Bound states of a network with five attractive vertices and three leads

The wires are BE, CE of length 1; AB, AC, BD, EF of length 2. Half-infinite leads start at D, E and F. A continuous ψ has the energy ∫ψ′² + Σαψ(vertex)², with α = −1 at A, C, D, E and F; α = 0 at B. Count the levels λ = −κ² below the continuum, and bound them.

Bounds on λ and κ are rounded outwards (lower ones down, upper ones up), and for the supersolution κ coth κℓ is rounded down and κ/sinh κℓ up. Percentages and factors come from the printed bounds, and are rounded up.

For given vertex values, named after the vertices, the least energy is approached with ψ linear on the wires and nearly constant on the leads:

2B² + C²/2 − D²/2 + 3E²/2 − F²/2 − AB − AC − BD − 2BE − 2CE − EF
= −(1/2)(D + B)² − (1/2)(F + E)² + (5/2)(B − A/5 − 2E/5)² − (1/10)(A + 5C + 2E)² + 3C² + 2E².

With three negative squares, there are exactly three negative levels.

Cutting every wire at its midpoint lowers all levels, and forcing ψ = 0 at a vertex's neighbours raises the lowest. Either way, each attractive vertex is left at the centre of a star, whose κ solves one equation.

vertex | cut star | pinned star
A | κ[2 tanh(κ)] = 1, κ ≤ 0.772 | unbound: Σ1/ℓ = 1 ≥ 1
C | κ[tanh(κ/2) + tanh(κ)] = 1, κ ≤ 0.888 | unbound: Σ1/ℓ = 3/2 ≥ 1
D, F | κ[1 + tanh(κ)] = 1, κ ≤ 0.64 | κ[1 + coth(2κ)] = 1, κ ≥ 0.398
E | κ[1 + 2 tanh(κ/2) + tanh(κ)] = 1, κ ≤ 0.509 | unbound: Σ1/ℓ = 5/2 ≥ 1

So −0.789 ≤ λ₁ ≤ −0.158.

For given vertex values, the least energy plus κ²∫ψ² is a quadratic form. Its matrix Q has the diagonal α + κ×(leads) + Σκ coth κℓ and the off-diagonals −κ/sinh κℓ. At κ = 0.66, (κ coth κℓ, κ/sinh κℓ) is (1.141, 0.931) for ℓ = 1; (0.761, 0.380) for ℓ = 2. Rounded down and applied to (59, 23, 58, 21, 32, 29), Q gives

A: 0.522×59 − 0.380×(23 + 58) = 0.018
B: 2.663×23 − 0.380×(59 + 21) − 0.931×32 = 1.057
C: 0.902×58 − 0.380×59 − 0.931×32 = 0.104
D: 0.421×21 − 0.380×23 = 0.101
E: 2.703×32 − 0.931×(23 + 58) − 0.380×29 = 0.065
F: 0.421×29 − 0.380×32 = 0.049

Such a positive vector with no negative row (a supersolution) makes Q positive semidefinite, so λ₁ ≥ −0.4356. In general Q has one negative pivot for each level below −κ². Take the pivots from A to F.

At κ = 0.658 they are 0.520, 2.38, 0.590, 0.354, 0.355, 0.010, and at 0.657 the negative one is F's −0.013, so −0.4330 ≤ λ₁ ≤ −0.4316.
At κ = 0.446 they are 0.252, 1.55, −0.452, 0.052, 2.82, 0.0036, and at 0.445 the negative ones are C's −0.46 and F's −0.00098, so −0.19892 ≤ λ₂ ≤ −0.19802.
At κ = 0.415 they are 0.220, 1.37, −0.846, −0.017, 8.24, 0.00062, and at 0.414 the negative ones are C's −0.86, D's −0.019 and F's −0.0025, so −0.17223 ≤ λ₃ ≤ −0.17139.

Against those upper bounds, κ² of the deepest cut stars overstates the binding energies by at most 83%, a factor of 3.1 and a factor of 2.4, and the supersolution, with κ set just above the numerical ground state's, overstates the first by at most 0.93%.

With R the inverse of the zero-energy form's matrix, changing one α by −1/Rᵥᵥ makes that form singular, and a level passes through zero.

vertex | α | Rᵥᵥ | the count becomes
A | −1 | 1/3 | 4 for α < −4
B | 0 | 1/3 | 4 for α < −3
C | −1 | 1/3 | 4 for α < −4
D | −1 | −5/3 | 2 for α ≥ −2/5
E | −1 | 1/2 | 4 for α < −3
F | −1 | −3/2 | 2 for α ≥ −1/3